Delsarte–Yudin bounds for 35 particles on the sphere S¹⁶ with the Gaussian core exp(−2.5r²)

N = 35 classical particles lie on the unit sphere in ℝ¹⁷, and r is the chord between two. The energy E sums exp(−2.5r²) over all 595 pairs, and E₀ is its minimum.

Bounds are rounded outwards (lower ones down, upper ones up). Gaps come from the printed bounds.

With t = x·y = 1 − r²/2, a pair has f(t) = exp(5t − 5). The zonal polynomials of S¹⁶ are P₁ = t, P₂ = (17t² − 1)/16, P₃ = (19t³ − 3t)/16, P₄ = (133t⁴ − 38t² + 1)/96, … By the addition theorem, each structure factor S_k = 1 + (2/35) Σ_pairs P_k(t) is a sum of squares. For h = Σ c_k P_k,
E = 612.5 c₀ − 17.5 h(1) + Σ_pairs (f − h) + 17.5 Σ_(k≥1) c_k S_k,
so E₀ ≥ 612.5 c₀ − 17.5 h(1) if h ≤ f and c₁, c₂, … ≥ 0.

Where should h touch f? The uniform moments are ⟨t^j⟩ = 0, 1/17, 0, 3/323, … If S₁ to S_m vanished, a particle's 34 partners would have Σ t^j = 35⟨t^j⟩ − 1 = −1, 18/17, −1, −218/323, … up to j = m. Rule m, the Gauss or Radau quadrature for these sums, puts w partners at each root t of a polynomial. As f's derivatives are nonnegative, its Hermite interpolant there is an h ≤ f. Each has c_k ≥ 0, and proves E₀ ≥ 17.5 Σ w f. The last column is the rule's own 1 + Σ w P_(m+1)(t), which no real configuration can make negative. All entries are calculated from the unrounded t and w.
m | polynomial | t (w) | f(t) | lower bound | S_(m+1)
1 | 34t + 1 | −1/34 (34) | 0.005816 | 3.460 | −1.1
2 | (t + 1)(561t − 1) | −1 (1.06), 0.002 (32.94) | 4.540×10⁻⁵, 0.006798 | 3.9198 | −0.070
3 | 289t² + 272t − 1 | −0.945 (1.19), 0.004 (32.81) | 5.982×10⁻⁵, 0.006862 | 3.9420 | 2.2
At m = 4, the rule has a root outside (−1, 1). Rule 3 has S₅ = 0.18, S₆ = 1.7, S₇ = 0.32, S₈ = 1.6, S₉ = 0.47, and nothing negative up to k = 16, so by duality those degrees add nothing.

For an explicit h of degree 3, round the nodes to −0.9, −0.9, 0, 0 (doubled where h is tangent). Calculated unrounded and shown to 7 decimals, f's divided differences are
order 0: 0.0000749, 0.0000749, 0.0067379, 0.0067379
order 1: 0.0003743, 0.0074034, 0.0336897
order 2: 0.0078102, 0.029207
order 3: 0.0237742
h = 0.0000749 + 0.0003743(t + 0.9) + 0.0078102(t + 0.9)² + 0.0237742(t + 0.9)²t
= 0.0067379 + 0.0336897t + 0.0506038t² + 0.0237742t³
= 0.0097146 + 0.0374436 P₁ + 0.0476271 P₂ + 0.0200204 P₃.
Here f − h = (t + 0.9)²t² f⁽⁴⁾(ξ)/24 ≥ 0, h(1) = 0.1148057 and E₀ ≥ 3.941.

The best of 1000 numerical descents has, numerically, 4 kinds of site (30 + 2 + 2 + 1). Its pairs lie at t = −1.000 (×15), −0.853 (×1), −0.804 (×2), −0.720 (×2), −0.057 (×30), −0.031 (×30), −0.004 (×210), 0.003 (×30), 0.004 (×210), 0.032 (×30), 0.052 (×30), 0.271 (×2), 0.283 (×2), 0.292 (×1), where f = 4.540×10⁻⁵, 9.488×10⁻⁵, 0.0001212, 0.0001843, 0.005073, 0.005783, 0.006598, 0.006836, 0.006881, 0.007913, 0.008742, 0.02619, 0.02779, 0.02895 (at the unrounded t). Its verified energy gives 3.9420 ≤ E₀ ≤ 3.9995. Relative to the upper bound, the gap is 13% at degree 1, 2.0% at 2 and 1.4% at 3.

Of the remaining gap of 0.0575, Σ (f − h) supplies 77.8% (all shares are uncertified, and from unrounded values). Here the trial's pairs are assigned to the relaxed optimum's nearest shell in t:
r | partners, relaxed | partners, trial | share of gap
1.412 | 32.8 | 32.86 | 73.7%
1.972 | 1.19 | 1.14 | 4.1%
The S_k supply 22.2%. Forbidding P_k at degree 3 adds the last column to the relative gap. A 0 means zero within the solvers' tolerance.
k | c_k | relaxed S_k | trial S_k | share of gap | loss
1 | 0.0375 | 0 | 1.5×10⁻⁵ | under 0.1% | 89%
2 | 0.0468 | 0 | 0.0099 | 14.1% | 12%
3 | 0.0190 | 0 | 0.014 | 8.1% | 0.55%

No slack term can exceed the gap, so a ground state has every r ≥ 0.95 (by interval bounds on the last f − h; the trial's least is 1.190) and S₁ ≤ 0.0575/(17.5c₁) ≤ 0.088, or |Σx| ≤ 1.8.